Spin conditions in density-matrix bounds: GeH₂⁺, (5e, 6o)

The model geometry is C2v, with these bond lengths in Å: each Ge–H 1.55. Angle: H1–Ge–H2 121°. H is the Coulomb Hamiltonian of 5 electrons in the 6 natural orbitals of a ²A₁ CASSCF/def2-SVP solution, with 14 inner orbitals (7 a₁, 1 a₂, 3 b₁, 3 b₂) kept full. This finite model is defined by its integrals in double precision, and its lower bounds say nothing about the continuum.

Orbitals (C2v labels; main atomic weights):
1 (a₁): σ(Ge–H); Ge 4s 60%, H 1s 36%
2 (b₂): σ(Ge–H); H 1s 54%, Ge 4p 44%
3 (a₁): on Ge; Ge 4p 66%, Ge 4s 21%
4 (a₁): σ*(Ge–H); H 1s 48%, Ge 4p 29%
5 (b₂): σ*(Ge–H); Ge 4p 52%, H 1s 45%
6 (b₁): Ge 4pπ

The determinant Φ with occupations |221000⟩ and unpaired spins up lies at −2075.9169 hartree. E is H's lowest doublet eigenvalue, in millihartree (mEh) from there, and −E will be called the correlation energy. How much does each way of imposing the spin tighten the lower bound, and can the bounds order the doublet and the quartet of this H?

Energy bounds are rounded outwards (lower ones down, upper ones up). The gaps and percentages that follow come from the printed numbers.

⟨H⟩ is linear in the one- and two-electron density matrices (the moments), so its minimum under conditions that every state obeys is a lower bound, here certified in interval arithmetic. The minimizing moments are called the optimum. With annihilators a, occupations n = a†a and their total N, ⟨B†B⟩ ≥ 0 for any linear combination B of monomials aa (D), a†a† (Q) or a†a (G). For aaa (T1) or a†aa (T2), the three-electron terms cancel in ⟨B†B + BB†⟩ ≥ 0. T2′ is ⟨B†B + CC†⟩ ≥ 0, where C is of type a†aa and B adds single annihilators to it.

Full CI (59 ²A₁ functions) gives a state Ψ with the leading weights |221000⟩ 0.963, |111110⟩ 0.0055, |201200⟩ 0.0052, |202100⟩ 0.0039, |120002⟩ 0.0037, |021002⟩ 0.0034 and occupations 1.973, 1.963, 0.999, 0.031, 0.020, 0.015. Ψ proves E ≤ −40.176 and is numerically exact, so a lower bound's gap to that is its own slack. The lowest quartet (⁴A₂, led by |211001⟩ 0.923, |111101⟩ 0.019) is at most 171.025 and the lowest sextet (⁶A₂, led by |111101⟩ 0.976, |101111⟩ 0.024) is at most 636.0.

With only ⟨X(N − 5)⟩ = 0, for X = 1 or a†a, every spin is admitted. ⟨X(S_z − 1/2)⟩ = 0 admits every S ≥ 1/2. ⟨S²⟩ = 3/4 can also be put on spin-averaged moments. One can also fix ⟨S²⟩ together with any S_z of the doublet. In the top component, S_z = 1/2, which is Ψ's and has 3 ↑ and 2 ↓ electrons, ⟨S₋S₊⟩ = 3/4 − 1/2×3/2 = 0, so ⟨XS₊⟩ = 0 as well.

Lower bounds on E, with gaps over the correlation energy:
imposed | moments | DQG | DQG+T1 | DQG+T1+T2′ | seconds | ⟨S²⟩ at DQG
no spin | 135 | −51.83 (29%) | −46.00 (14%) | −40.397 (0.55%) | 0.04/0.06/0.3 | 0.73
S², averaged | 135 | −51.70 (29%) | −45.38 (13%) | −40.397 (0.55%) | 0.03/0.06/0.2 | 0.75
S_z = 1/2 alone | 314 | −45.39 (13%) | −41.717 (3.8%) | −40.201 (0.062%) | 0.09/0.2/0.9 | 0.77
S², S_z = 1/2, S₊ | 314 | −44.87 (12%) | −41.470 (3.2%) | −40.195 (0.047%) | 0.08/0.2/0.8 | 0.75

The top component closes 59% of the averaged DQG gap.

With S_z = 1/2 alone, the DQG optimum breaks ⟨XS₊⟩ = 0 for X = a†₃↓a₃↑.
term of XS₊ | Ψ | that optimum
a†₁↑a†₃↓a₃↑a₁↓ | −0.001 | −0.001
a†₂↑a†₃↓a₃↑a₂↓ | 0.000 | 0.001
n₃↓ − n₃↑n₃↓ | 0.001 | 0.009
a†₃↓a†₄↑a₄↓a₃↑ | 0.000 | −0.001
a†₃↓a†₅↑a₅↓a₃↑ | 0.000 | 0.000
a†₃↓a†₆↑a₆↓a₃↑ | 0.000 | 0.002
sum | 0.000 | 0.010

Even in the top component, the DQG optimum violates T1, for example on orbitals 1 [σ(Ge–H)], 3 [on Ge], 4 [σ*(Ge–H)] and 6 [Ge 4pπ]. Take B₁ = a₆↑a₄↓a₁↓ and B₂ = a₆↑a₃↓a₁↓ (braces are anticommutators).
rounded mean of | Ψ | DQG
{B₁†, B₁} = n₁↓n₄↓n₆↑ + (1−n₁↓)(1−n₄↓)(1−n₆↑) = 1 − n₁↓ − n₄↓ − n₆↑ + n₁↓n₄↓ + n₁↓n₆↑ + n₄↓n₆↑ | 0.0051 | 0.0009
{B₂†, B₂} = n₁↓n₃↓n₆↑ + (1−n₁↓)(1−n₃↓)(1−n₆↑) | 0.0064 | 0.0009
{B₁†, B₂} = [n₁↓n₆↑ − (1−n₁↓)(1−n₆↑)]a†₄↓a₃↓ = −(1 − n₁↓ − n₆↑)a†₄↓a₃↓ | −0.0029 | −0.0032
In the last column the cross term's size exceeds the Cauchy–Schwarz limit √(0.0009×0.0009) = 0.0009. For B = B₁ + B₂, ⟨B†B + BB†⟩ = 0.0009 + 0.0009 − 2×0.0032 = −0.0046, against 0.0057 in Ψ. Alone, this 2×2 block gives E ≥ −44.82, closing 1.1% of the gap.

There too, the DQG optimum violates T2, for example on orbitals 2 [σ(Ge–H)] and 6 [Ge 4pπ]. For B = a†₆↑a₆↓a₂↓, {B†, B} = n₂↓(1−n₆↑)n₆↓ + (1−n₂↓)n₆↑(1−n₆↓) = n₆↑ − n₂↓n₆↑ + n₂↓n₆↓ − n₆↑n₆↓ has the rounded mean 0.000 in Ψ, but −0.003 in that optimum. Alone, this inequality gives E ≥ −44.83, closing 0.9% of the gap.

With averaged moments, the DQG optimum violates T1, for example on orbitals 1, 2 [σ(Ge–H)], 4, 5 [σ*(Ge–H)] and 6 [Ge 4pπ]. Take B₁ = a₆↑a₅↓a₂↑ and B₂ = a₆↑a₄↓a₁↑.
rounded mean of | averaged Ψ | DQG
{B₁†, B₁} = n₂↑n₅↓n₆↑ + (1−n₂↑)(1−n₅↓)(1−n₆↑) = 1 − n₂↑ − n₅↓ − n₆↑ + n₂↑n₅↓ + n₂↑n₆↑ + n₅↓n₆↑ | 0.0124 | 0.0059
{B₂†, B₂} = n₁↑n₄↓n₆↑ + (1−n₁↑)(1−n₄↓)(1−n₆↑) | 0.0041 | −0.0006
{B₁†, B₂} = [n₆↑ + (1−n₆↑)]a†₂↑a†₅↓a₄↓a₁↑ = a†₂↑a†₅↓a₄↓a₁↑ | −0.0053 | −0.0034
The last column's −0.0006 for B₂ is already impossible, and the cross term makes it worse. For B = B₁ + 2B₂, ⟨B†B + BB†⟩ = 0.0059 − 4×0.0006 − 4×0.0034 = −0.0101, against 0.0076 in the averaged Ψ.

The quartet is bounded with averaged moments and ⟨S²⟩ = 15/4. With the top component's bounds and the two trial energies, that encloses its height above the doublet.
conditions | quartet ≥ | at least | at most
DQG | 152.85 | 152.85 − (−40.176) = 193.026 | 171.025 − (−44.87) = 215.895
DQG+T1 | 165.99 | 165.99 − (−40.176) = 206.166 | 171.025 − (−41.470) = 212.495
DQG+T1+T2′ | 169.278 | 169.278 − (−40.176) = 209.454 | 171.025 − (−40.195) = 211.220
DQG proves that the doublet is the lower of the two in these orbitals, and the last rung pins the splitting to a width of 1.766, or 0.84% of the trial energies' difference.